Is there a gap in a qutrit chain with the moves 01 ↔ 02, 10 ↔ 12 and 20 ↔ 22?

Each site of an infinite chain has the states |0⟩, |1⟩, |2⟩, and H = Σhᵢ, where hᵢ acts on 2 consecutive sites as P₁ + 3P₂ + P₃ + 2P₄, with orthogonal projectors on
P₁: 2|01⟩ − 3|02⟩
P₂: 2|10⟩ − 3|12⟩
P₃: 3|20⟩ − |22⟩
P₄: the span of |11⟩, |21⟩
Bound Δ, the infimum of the positive spectrum over all finite defects and domain walls between zero-energy states.

All bounds are rounded outwards (lower ones down, upper ones up). The percentage width comes from the printed bounds, as does the percentage after “at least”, which is rounded down.

Up to period 3, the repeating pattern on which no term acts is 0.

Upper bounds. H maps a finite defect in such patterns only to other shapes and positions of it, and any positive level among these is at least Δ. A search of hundreds of defects for low levels gave this example:
- …000 1 000… reaches more than 1000 shapes. Keeping 3, 10, 40, 200, 1000 of them, always adding the narrowest neighbour (widths up to 2, 3, 5, 6, 8), and minimizing ⟨H²⟩/⟨H⟩, which ignores zero modes, gives Δ ≤ 0.633, 0.318, 0.313, 0.312, 0.312.

On 3 sites, h₁+h₂ splits the strings on which it acts into connected classes:
001 002: [[4,−6], [−6,9]]/13, eigenvalues 0, 1
010 012 020 022: [[160,−180,−60,0], [−180,310,0,−60], [−60,0,207,−39], [0,−60,−39,103]]/130, eigenvalues 0.0493, 0.848, 1.69, 3.41
011 021: [[30,−6], [−6,35]]/13, eigenvalues 2, 3
100 101 102 120 121 122: [[120,0,0,−180,0,0], [0,160,−60,0,−180,0], [0,−60,210,0,0,−180], [−180,0,0,387,0,−39], [0,−180,0,0,530,0], [0,0,−180,−39,0,283]]/130, eigenvalues 0.155, 0.278, 0.899, 3.24, …
110 112 (and 1 more with this spectrum): [[38,−18], [−18,53]]/13, eigenvalues 2, 5
111 (and 1 more with this spectrum): 4
200 201 202 220 221 222: [[117,0,0,−39,0,0], [0,157,−60,0,−39,0], [0,−60,207,0,0,−39], [−39,0,0,130,0,−39], [0,−39,0,0,273,0], [0,0,−39,−39,0,26]]/130, eigenvalues 0.0306, 0.693, 0.882, 1.30, …

Lower bounds. Let εₘ be the least nonzero level of m consecutive terms with open ends. Terms more than 1 apart commute, so their products are ≥ 0, and ‖h‖ ≤ 3. Squaring the block and adding its translates, as Knabe did, then gives Δ ≥ (mεₘ − 3)/(m − 1), which no length below makes positive. More flexibly, a semidefinite program makes Σᵢⱼhᵢhⱼ/(m − |i − j|) − γΣhᵢ/m + Y⊗1 − 1⊗Y ≥ 0 on the block, where Y acts on the excited states of m − 1 terms, within each class of strings that they connect. Over all translates Y cancels and only distant products are missing, so H² ≥ γH and Δ ≥ γ.
m | largest matrix | εₘ ≥ | in the class of | unknowns in Y | γ | seconds
2 | 6 | 0.0305 | 200 | 5 | fails (≈ −1.0) | 0.02
3 | 18 | 0.0492 | 0010 | 64 | 0.109 | 0.09
4 | 54 | 0.0492 | 00010 | 497 | 0.223 | 0.4
5 | 162 | 0.0492 | 000010 | 4224 | 0.295 | 18

What mattered at m = 4. Each version of that inequality is limited by a worst block state (uncertified), whose products at distance 0, 1, … add up to about the best γ, in units of its energy. With Y = 0 it has ≈0, ≈0, 55, 45% of its energy on successive terms, whereas Y forces equal shares.
version | % of its energy in the leading parts of h | products by distance | γ
Y = 0 | P₁: 55, P₃: 38, P₂: 7 | 1.135, −1.439, ≈0, ≈0 | none
no products beyond distance 1 | P₁: 51, P₃: 42, P₂: 6, P₄: 1 | 1.1346, −1.1333 | 0.00130
full | P₁: 57, P₃: 39, P₂: 4, the rest: <1 | 1.075, −1.023, 0.116, 0.056 | 0.223

So 0.295 ≤ Δ ≤ 0.312, a width of 5.4% of the upper bound. The level ε₅ ≤ 0.0493, with ≈0, ≈0, ≈0, 55, 45% of its energy on successive terms, lies at least 83% below Δ: the ends put it inside the bulk gap.